Spin- and valley-polarized electrons in graphene's n = 1 Landau level at ν = 2/5 with Rytova–Keldysh repulsion: bounds in the thermodynamic limit

Spin- and valley-polarized electrons are restricted to graphene's n = 1 Landau level of the infinite plane, at filling ν = 2/5. In units of the magnetic length ℓ and e²/ℓ, the potential's Fourier transform is 2πf(q)/q with f = 1/(1 + 2 q), the level's form factor is F(q) exp(−q²/4) with F = 1 − (1/4) q², and a uniform background cancels the q = 0 term. Bound e, the least energy per particle of a translation-invariant state.

Bounds are rounded outwards (lower ones down, upper ones up). Gaps come from the printed numbers.

A full level has the exchange energy −X, with X = ½∫ f F² exp(−q²/2) dq ≈ 0.23616 (rounded up), and uniform Hartree–Fock has e₀ = −νX ≈ −0.0945. Fourier components b_G of the local filling add Σ b_G² U(G)/(2ν), where U is the direct minus the exchange potential. These periodic states (the crystals are triangular), averaged over translations, bound e from above. Each shows its first shells with |b_G| > 0.002, with U at the unrounded G, and r collects the other shells and the rounding.
Stripes of wave number 1.3, G ≈ 1.30, 2.60, 3.90: e₀ + (5/4)·[2·0.303²·(−0.390) + 2·0.094²·(−0.320) + 2·0.062²·(−0.234) + r] ≤ −0.196, with r ≈ −0.0029.
Electron crystal, G ≈ 1.70, 2.95, 3.41: e₀ + (5/4)·[6·0.193²·(−0.389) + 6·0.048²·(−0.293) + 6·0.018²·(−0.262) + r] ≤ −0.2092, with r ≈ −0.0003.
Two-electron bubbles, G ≈ 1.20, 2.09, 2.41: e₀ + (5/4)·[6·0.177²·(−0.379) + 6·0.012²·(−0.362) + 6·0.042²·(−0.336) + r] ≤ −0.201, with r ≈ −0.0108.
Three-electron bubbles, G ≈ 0.98, 1.70, 1.97: e₀ + (5/4)·[6·0.174²·(−0.319) + 6·0.019²·(−0.389) + 6·0.047²·(−0.372) + r] ≤ −0.188, with r ≈ −0.0111.

The pair projector on relative angular momentum m has the Fourier transform 4π L_m(q²) exp(−q²/2), with Laguerre's L_m. A positive-definite interaction costs at least its Hartree energy less its self-energy, which for that projector is ν − (−1)^m per particle. Pairs with even m don't occur, so their energies can be changed freely, and the others can be lowered. So add any pair energies w_m with w_m ≤ 0 for odd m and P(q) = f F² + 2q Σ w_m L_m(q²) ≥ 0 for q ≥ 0. Then e ≥ −X − (3/5) Σ_even w_m + (7/5) Σ_odd w_m.
With w₀, …, w₄ = −0.035, −0.014, −0.004, 0, 0.001, Σ w_m L_m(x) = −0.052 + 0.018 x + 0.002 x²/2! − 0.004 x³/3! + 0.001 x⁴/4!, at x = q². An exact root count shows P ≥ 0, with a local minimum of 0.0011 at q ≈ 1.69. So e ≥ −0.23616 + (−3/5)·(−0.038) + (7/5)·(−0.014) ≥ −0.2330.

The table gives the best such bound, with w_m to six places, as more m are used, so its rows are separate certificates that can beat the more coarsely rounded working above. It also describes the dual optimum (uncertified): the rings where P = 0, which carry all its structure factor, and its pairs per particle in each channel, which would be 4/5 without correlations.
m ≤ | e ≥ | gap | first rings, q | pairs, m = 1, 3, … | time
0 | −0.2362 | 24% | – | – | 40 ms
2 | −0.2352 | 23% | 1.82 | 0 | 0.2 s
4 | −0.2322 | 20% | 1.71, 3.01 | 0, 0.89 | 0.2 s
6 | −0.2322 | 20% | 1.72, 3.01 | 0, 0.89, 2.73 | 0.2 s
8 | −0.2322 | 20% | 1.71, 3.01 | 0, 0.89, 2.69, 0 | 0.1 s
12 | −0.2318 | 20% | 1.68, 2.51, 3.18 | 0, 1.02, 2.15, 0.09 | 0.2 s
20 | −0.2318 | 20% | 1.68, 2.50, 3.17 | 0, 1.02, 2.15, 0.09 | 0.5 s
32 | −0.2317 | 20% | 1.67, 2.34, 2.76 | 0, 1.03, 2.11, 0.10 | 1 s
So −0.2317 ≤ e ≤ −0.2092, with the lower bound from the row m ≤ 32, whose own certificate isn't printed. Gaps are shares of e₀ − (−0.2092) = 0.1147, and include the trial state's error.

Other fillings, with m ≤ 20:
ν | e ≥ | e ≤ | best state tried
1/6 | −0.1970 | −0.1884 | electron crystal
1/4 | −0.2165 | −0.2018 | electron crystal
1/3 | −0.2273 | −0.2073 | electron crystal
1/2 | −0.2354 | −0.2108 | electron crystal